Certified correlations of a spin-(½, 1) Heisenberg strip with two sites and two triangles per cell

Each cell n ∈ ℤ has spins aₙ and bₙ of lengths ½ and 1 (ħ = 1), and

H = Σₙ [aₙ·bₙ + aₙ·aₙ₊₁ + 2 (aₙ·bₙ₊₁ + bₙ·aₙ₊₁)].

Bound the mean of O = aₙ·aₙ₊₁, averaged over n, in every ground state, and then other correlations.

Bounds, including those on probabilities, are rounded outwards (lower ones down, upper ones up). Widths and probabilities come from the printed bounds.

The spectrum of O runs from −0.75 to 0.25. A matrix-product state of bond dimension χ = 48 has energy at most U = −3.1142 per cell. A ground state of H is a trial state for H + tΣₙO, so if that operator's energy is at least L(t), then t⟨O⟩ ≥ L(t) − U.

For t = 1, that operator is the sum of the translates of

K = 0.3 a₁·b₁ + 0.4 a₂·b₂ + 0.3 a₃·b₃ + a₁·a₂ + a₂·a₃ + 0.1 a₁·b₂ + 1.9 a₂·b₃ + 1.9 b₁·a₂ + 0.1 b₂·a₃.

The lowest sectors of K begin at −3.1354 for total spin 3/2, −3.108 for 5/2 and −3.023 for 7/2. So ⟨O⟩ ≥ (−3.136 + 3.1142)/1 ≥ −0.022.

Averaged over translations, any state's density matrix on the consecutive sites a₁, b₁, a₂, b₂, a₃, b₃, a₄, b₄, a₅ (written a₁…a₅) has equal marginals on its first and last seven spins. Minimizing the energy over all such matrices, at round values of t picked with hindsight from the optimization below, gives:

t | L(t) | ⟨O⟩
−5 | −4.232 | ≤ 0.224
−2 | −3.544 | ≤ 0.215
−1 | −3.338 | ≤ 0.224
0.5 | −3.100 | ≥ 0.028
1 | −3.069 | ≥ 0.045
2 | −3.184 | ≥ −0.035

With t optimized for each side, and shown rounded, the interval closes as follows. Each row rests on separate certificates, which are not printed. At infinite t, H drops out, which leaves a bound on O alone, such as an end of its spectrum. Widths are fractions of the operator's spectral range.

best cluster tried of each length, by L(0) | L(0) | best t (lower, upper) | ⟨O⟩ | width | time
a₁…b₂ | −4.120 | 3.45, −∞ | −0.459 to 0.25 | 71% | 0.09 s
b₁…b₃ | −3.226 | 1.055, −14 | −0.036 to 0.25 | 29% | 0.1 s
a₁…b₃ | −3.210 | 1.14, −13 | −0.003 to 0.25 | 25% | 0.2 s
a₁…a₄ | −3.198 | 1.026, −11 | 0.020 to 0.249 | 23% | 0.3 s
a₁…b₄ | −3.184 | 1.0, −2.6 | 0.020 to 0.222 | 20% | 0.8 s
a₁…a₅ | −3.162 | 0.83, −1.94 | 0.047 to 0.215 | 17% | 4 s

Without any U, a₁…a₅ allows −0.468 to 0.25; with U = −2.24999 (χ = 1), −0.387 to 0.25; with U = −2.734 (χ = 2), −0.221 to 0.25; with U = −3.1053 (χ = 4), 0.037 to 0.219.

The same method bounds other means. The last two columns, from the density matrix that gives L(0) and from the trial state, are uncertified.

operator | spectral range | proved on a₁…a₅ | width | at L(0) | trial state
aₙ·bₙ | 1.5 | −0.564 to −0.177 | 26% | −0.385 | −0.427
aₙ·aₙ₊₁ | 1 | 0.047 to 0.215 | 17% | 0.148 | 0.157
aₙ·bₙ₊₁ | 1.5 | −0.825 to −0.611 | 14% | −0.732 | −0.711
bₙ·bₙ₊₁ | 3 | 0.431 to 0.921 | 16% | 0.746 | 0.806
bₙ·aₙ₊₂ | 1.5 | −0.463 to −0.123 | 23% | −0.304 | −0.308
aₙ·aₙ₊₂ | 1 | 0.164 to 0.25 | 8.6% | 0.223 | 0.186
bₙ·bₙ₊₂ | 3 | 0.837 to 1 | 5.4% | 0.977 | 0.865
bₙ·aₙ₊₃ | 1.5 | −0.793 to −0.261 | 35% | −0.590 | −0.332
aₙ·aₙ₊₃ | 1 | 0.016 to 0.218 | 20% | 0.121 | 0.120

These averages over n have consequences. The spins aₙ and bₙ add up to ½ with mean probability 45.1 to 71.0%. The term aₙ·aₙ₊₁ has a positive mean energy, at least 0.047. The spins aₙ and bₙ₊₁ are entangled for at least some n, as −0.611 < −0.5, the limit for separable states.